Classical Heisenberg spins on the checkerboard lattice, with J₁, J₂, J₂′, J₃ and J₅

The infinite checkerboard lattice consists of the integer points (x, y) with x + y odd, with metric R² = x² + y². Only symmetries that also keep the grid of points with x and y both even count. Each site has a classical unit vector S in three dimensions, and H = Σ J Sᵢ·Sⱼ, counting each pair once, with couplings labelled by symmetry class.

class | R² | example | pairs per site
1 | 2 | (1,0) to (0,1) | 2
2 | 4 | (−1,0) to (1,0) | 1
2′ | 4 | (0,1) to (2,1) | 1
3 | 8 | (−1,0) to (1,2) | 2
5 | 16 | (−3,0) to (1,0) | 1

Bound the ground-state energy per site, E₀, for (J₁, J₂, J₂′, J₃, J₅) = (−8, 3, 4, −3, −1), (3, −1, 1, −1, 1), (8, −3, 6, 4, −2) and (−12, 8, 5, 5, 2).

Decimal bounds are rounded outwards (lower ones down, upper ones up). Gaps come from the printed bounds.

The Luttinger–Tisza method relaxes |S| = 1 on every site to ⟨|S|²⟩ = 1 on average. The energy is then a quadratic form in Fourier modes, so E₀ ≥ min λ(k), where λ is the lowest eigenvalue of Λ = ½ Σ J e^(ik·r), summed over the separations r from one sublattice to another. Here k·r = ux + vy, and the sublattices are those of (0,1) and (1,0). The nonzero upper entries are
Λ₁₁ = J₂ cos 2v + J₂′ cos 2u + 2J₃ cos 2u cos 2v + J₅ cos 4v
Λ₁₂ = 2J₁ cos u cos v
Λ₂₂ = J₂ cos 2u + J₂′ cos 2v + 2J₃ cos 2u cos 2v + J₅ cos 4u

Symmetric points of the zone, with some exact eigenvalues, are:
k₁ = (0°, 0°): J₂ + J₂′ + 2J₃ + J₅ − 2J₁, 2J₁ + J₂ + J₂′ + 2J₃ + J₅
k₂ = (90°, 0°): J₂ − J₂′ − 2J₃ + J₅, J₂′ + J₅ − J₂ − 2J₃
k₃ = (90°, 90°): 2J₃ + J₅ − J₂ − J₂′ (×2)

For (−8, 3, 4, −3, −1), in terms of each class's mean C = ⟨Sᵢ·Sⱼ⟩, the energy per site is E = −16C₁ + 3C₂ + 4C₂′ − 6C₃ − C₅ ≥ −30. A squared sum of the spins a, b, c, … of a cluster is never negative, and averaging it over the cluster's symmetry images constrains these means. Brackets give the classes of its pairs. Elaborate squares can do better than simple ones, but are listed only where they match the best bound from λ.
On the square a (−1,0), b (1,0), c (−1,2), d (1,2) [ab, cd in class 2; ac, bd in 2′; ad, bc in 3], ⟨|c + d − a − b|²⟩ = 4 + 4C₂ − 4C₂′ − 4C₃, so L₁ = 1 + C₂ − C₂′ − C₃ ≥ 0.
On the square a (1,0), b (0,1), c (2,1), d (1,2) [ab, ac, bd, cd in 1; ad, bc in 2′], ⟨|a − b − c + d|²⟩ = 4 − 8C₁ + 4C₂′, so L₂ = 1 − 2C₁ + C₂′ ≥ 0. So E + 16 = 3L₁ + 7L₂ + 2(1 − C₁) + 3(1 − C₃) + (1 − C₅) ≥ 0.
In floating point, λ = −16, 4, −14 at the symmetric points. The least found is −16, at k₁.
Collinear spins at azimuth k·r + φ on the site at r (one φ for each sublattice), with k = (0°, 0°), φ = (0°, 0°), all at polar angle 90° (as whenever none is given), have C = (1, 1, 1, 1, 1) and E = −16. So E₀ = −16. Relative to the size of the upper bound, the gaps were 88% (bonds) and 0 (squares).

For (3, −1, 1, −1, 1), E = 6C₁ − C₂ + C₂′ − 2C₃ + C₅ ≥ −11.
On (−1,0), (3,0), (1,2) [ac, bc in 3; ab in 5], ⟨|2c − a − b|²⟩ = 6 − 8C₃ + 2C₅, so L₃ = 3 − 4C₃ + C₅ ≥ 0.
On (1,0), (0,1), (2,1) [ab, ac in 1; bc in 2′], ⟨|2a + b + c|²⟩ = 6 + 8C₁ + 2C₂′, so L₄ = 3 + 4C₁ + C₂′ ≥ 0.
On (−1,0), (1,0), (3,0) [ab, bc in 2; ac in 5], ⟨|a − 2b + c|²⟩ = 6 − 8C₂ + 2C₅, so L₅ = 3 − 4C₂ + C₅ ≥ 0.
On the square a (0,−1), b (−1,0), c (1,0), d (0,1) [ab, ac, bd, cd in 1; ad, bc in 2], ⟨|a + b + c + d|²⟩ = 4 + 8C₁ + 4C₂, so L₆ = 1 + 2C₁ + C₂ ≥ 0. So E + 7 = (1/2)L₃ + L₄ + (1/2)L₅ + L₆ ≥ 0.
Here λ = −7, 1, −1 at the symmetric points. The least found is −7, at k₁.
Collinear spins with k = (0°, 0°), φ = (0°, 180°) have C = (−1, 1, 1, 1, 1) and E = −7. So E₀ = −7. The gaps were 57% (bonds) and 0 (squares). The lower bound used only ⟨|S|²⟩ = 1, so it holds for every mode. The uniform mode has eigenvalue 5, so at magnetization M, E ≥ −7 + 12M², and a field h ≥ 24, which adds −hM, saturates the spins.

For (8, −3, 6, 4, −2), E = 16C₁ − 3C₂ + 6C₂′ + 8C₃ − 2C₅ ≥ −35.
On (−1,0), (1,0), (1,2) [ab in 2; bc in 2′; ac in 3], ⟨|3a − b + 2c|²⟩ = 14 − 6C₂ − 4C₂′ + 12C₃, so L₇ = 7 − 3C₂ − 2C₂′ + 6C₃ ≥ 0.
On the sites of L₂, ⟨|a + b + c + d|²⟩ = 4 + 8C₁ + 4C₂′, so L₈ = 1 + 2C₁ + C₂′ ≥ 0. So E + 19 = L₇ + 8L₈ + 2(1 + C₃) + 2(1 − C₅) ≥ 0.
Here λ = −7, −19, 3 at the symmetric points. The least found is −19, at k₂.
Coplanar spins with k = (71.7°, 0°), φ = (0°, 180°) have C = (−0.3140, 0.0986, 0.0986, −0.8028, 0.6445) and E ≤ −12.4396. Coplanar spins with periods (4,0), (0,4), pointing along [0,−1,0] at (1,0), (3,0); [1,0,0] at (0,1), (0,3); [−1,0,0] at (2,1), (2,3); [0,1,0] at (1,2), (3,2), have C = (0, 1, −1, −1, 1) and E = −19. So E₀ = −19. The gaps were 84% (bonds) and 0 (squares).

For (−12, 8, 5, 5, 2), E = −24C₁ + 8C₂ + 5C₂′ + 10C₃ + 2C₅ ≥ −49.
On the centred square a (0,−1), b (2,−1), c (1,0), d (0,1), e (2,1) [ac, bc, cd, ce in 1; ad, be in 2; ab, de in 2′; ae, bd in 3], ⟨|a + b − 2c + d + e|²⟩ = 8 − 16C₁ + 4C₂ + 4C₂′ + 4C₃, so L₉ = 2 − 4C₁ + C₂ + C₂′ + C₃ ≥ 0.
On the sites of L₆, ⟨|b + c − a − d|²⟩ = 4 − 8C₁ + 4C₂, so L₁₀ = 1 − 2C₁ + C₂ ≥ 0.
On the sites of L₉, L₁₁ = ⟨|a + b − c + d + e|²⟩ = 5 − 8C₁ + 4C₂ + 4C₂′ + 4C₃ ≥ 0.
On (0,−1), (1,0), (2,1) [ab, bc in 1; ac in 3], L₁₂ = ⟨|a − b + c|²⟩ = 3 − 4C₁ + 2C₃ ≥ 0.
On the sites of L₃, L₁₃ = ⟨|a + b + c|²⟩ = 3 + 4C₃ + 2C₅ ≥ 0. So E + 16 = 3L₉ + 3L₁₀ + (1/2)L₁₁ + (1/2)L₁₂ + L₁₃ ≥ 0.
Here λ = 1, −11, −1 at the symmetric points. The least found is −14.0560, at k = (65.3°, 0°). A grid of N steps along each reciprocal period misses at most B(2π/N)²/8, where B sums bounds on Λ's second derivatives in those phases. With B = 64, the grids N = 8, 64, 8192 (refined only where needed, in interval arithmetic) have the least λ = −14.0177, −14.0526, −14.0560, and so prove E₀ ≥ −19.0, −14.130, −14.0561. The eigenvector there would need |S|² = (0.66, 1.34) on the sublattices.
Coplanar spins with k = (46°, −46°), φ = (0°, 0°) have C = (0.48255, −0.03490, −0.03490, 0.00122, −0.99756) and E ≤ −14.0178. Noncoplanar spins, optimized in the 32-site cell with periods (4,−4), (6,10) (directions not listed), have C = (0.459485, −0.039398, 0.039398, −0.146447, −0.707106) and E ≤ −14.0245. So −14.0561 ≤ E₀ ≤ −14.0245. The gaps were 249% (bonds), 14% (squares) and 0.23% (Luttinger–Tisza).